The ground-state spin of spins 2 on a 17-site fragment of the face-centred cubic lattice

All 17 sites have spin s = 2. H = Σ J Sᵢ·Sⱼ over 24 bonds:
J = 1 on 1–6, 1–8, 2–5, 2–6, 3–12, 3–13, 4–10, 4–12, 5–6, 5–15, 6–8, 6–14, 6–15, 7–9, 8–9, 8–14, 9–10, 9–11, 10–12, 10–17, 12–13, 12–16, 12–17, 13–16
Without diagonalizing, which total spin from 0 to 34 has the least energy E(S)? M is the total Sᶻ.

Bounds are rounded outwards (lower ones down, upper ones up). Differences and the percentage come from the printed bounds.

Lieb–Mattis fails on the loop 1–6–8–1, with its 3 antiferromagnetic bonds. A best collinear state turns 5, 6, 7, 8, 10, 11, 12, 13 down and frustrates 5–6, 6–8, 10–12, 12–13, for an energy −96 + 2×16 = −64 and |M| = 2. A matrix-product state certifies E(2) ≤ −76.884. Any sector with a lower bound above that is out.

Split H − 3M into solvable pieces, whose minima add up to a lower bound. S(A) sums the spins on the sites A, and a ⊗ b → c gives the sizes of two spins and of their sum. M′ is a piece's own M:
  (1/2) S₅·S(2,15) − 2M′ is least at 2 ⊗ 4 → 3: (1/2)×(−7) − 2×3 = −19/2; likewise S₁₃·S(3,16)
  (1/6) S₆·S(1,14) − (1/2)M′ is least at 2 ⊗ 4 → 2: (1/6)×(−10) − (1/2)×2 = −8/3; likewise S₁₂·S(4,17)
  (1/6) S₆·S(2,15) − (1/2)M′ is least at 2 ⊗ 4 → 2: (1/6)×(−10) − (1/2)×2 = −8/3; likewise S₁₂·S(3,16)
  (1/3) S₆·S(1,2,14,15) is least at 2 ⊗ 8 → 6: (1/3)×(−18) = −6; likewise S₁₂·S(3,4,16,17)
  (1/2) S₈·S(1,14) − 2M′ is least at 2 ⊗ 4 → 3: (1/2)×(−7) − 2×3 = −19/2; likewise S₁₀·S(4,17)
  S₉·S(7,11) − 3M′ is least at 2 ⊗ 4 → 2: −10 − 3×2 = −16
  S₉·S(8,10) is least at 2 ⊗ 4 → 2: −10
  (1/4) S(1,6,8)² − (1/2)M′ is least at spin 0: (1/4)×0 − (1/2)×0 = 0; likewise S(4,10,12)², S(6,8,14)² and S(10,12,17)²
  (1/4) S(2,5,6)² − (1/2)M′ is least at spin 0: (1/4)×0 − (1/2)×0 = 0; likewise S(3,12,13)², S(5,6,15)² and S(12,13,16)²
Bonds in several pieces get their full J: 1/2 + 1/3 + 1/6 = 1 on 1–6, 2–6; 2×1/2 = 1 on 1–8, 2–5, 5–6, 6–8 (and bonds equivalent by symmetry). The pieces' fields total 2 + 2×1/2 = 3 on 1…5, 8, 10, 13…17; 6×1/2 = 3 on 6, 12; 3 on 7, 9, 11. Subtract the squares' s(s+1) terms, 36. The sum is −2×19/2 − 2×8/3 − 2×8/3 − 2×6 − 2×19/2 − 16 − 10 − 36 = −368/3, so at M = S, E(S) ≥ −368/3 + 3S. That reaches −76.884 at S ≈ 15.26, and excludes S ≥ 16.

A moment bound minimizes ⟨H⟩ requiring only ⟨O†O⟩ ≥ 0 for spin polynomials O of a given degree (at degree 3, scalars and vectors on connected sites), and that S² acts as S(S+1) in the moments used. Optimality adds two facts about a sector's lowest state: ⟨[H, Sᵢ·Sⱼ×Sₖ]⟩ = 0, and ⟨[O, [H, O]]⟩ ≥ 0 for O = Σ c Sᵢ·Sⱼ. Certified bounds on E(S) (costs are for S = 2), with a dash where one wasn't run:
S | multiplets | degree 1 (39 moments, <0.1 s) ≥ | degree 2 (1521, 3 s) ≥ | + optimality (1521, 5 s) ≥ | + degree 3 (3903, 24 s) ≥ | trial ≤
0 | 7.3×10⁸ | −95.495 | −76.593 | – | – | –
1 | 2.1×10⁹ | −95.872 | −76.852 | −76.811 | −76.644 | −76.608
2 | 3.3×10⁹ | −96.001 | −77.055 | −77.015 | −76.902 | −76.884
3 | 4.3×10⁹ | −95.971 | −76.933 | −76.890 | −76.730 | −76.689
4 | 5.0×10⁹ | −95.873 | −76.715 | – | – | –
5 | 5.3×10⁹ | −95.693 | −76.394 | – | – | –
6 | 5.3×10⁹ | −95.421 | −75.946 | – | – | –
7 | 5.0×10⁹ | −95.046 | −75.356 | – | – | –
8 | 4.5×10⁹ | −94.557 | −74.610 | – | – | –
9 | 3.9×10⁹ | −93.942 | −73.689 | – | – | –
10 | 3.3×10⁹ | −93.187 | −72.572 | – | – | –
11 | 2.6×10⁹ | −92.278 | −71.237 | – | – | –
12 | 2.0×10⁹ | −91.200 | −69.670 | – | – | –
13 | 1.5×10⁹ | −89.936 | −67.855 | – | – | –
14 | 1.0×10⁹ | −88.470 | −65.781 | – | – | –
15 | 7.1×10⁸ | −86.787 | −63.440 | – | – | –
The spins not listed are already excluded.

Degree 1 removes none; degree 2 removes S = 0, 1 and 4 to 15; optimality removes none; degree 3 removes S = 3. E(2) is enclosed to 0.018 (0.023% of 76.884). So the ground state has S = 2, as the collinear state suggests. The lowest level of another spin lies between −76.73 + 76.884 = 0.154 and −76.689 + 76.902 = 0.213 higher.

Uncertified mean ⟨Sᶻᵢ⟩ at M = S = 2 in the last relaxation (trial state in brackets): 1.29 (1.29) on {1,4,14,17}, 1.16 (1.16) on {2,3,15,16}, −0.93 (−0.93) on {5,13}, −1.11 (−1.12) on {6,12}, −1.26 (−1.27) on {7,11}, −1.16 (−1.16) on {8,10}, 1.13 (1.14) on {9}. Over all sites they add up to M, apart from rounding.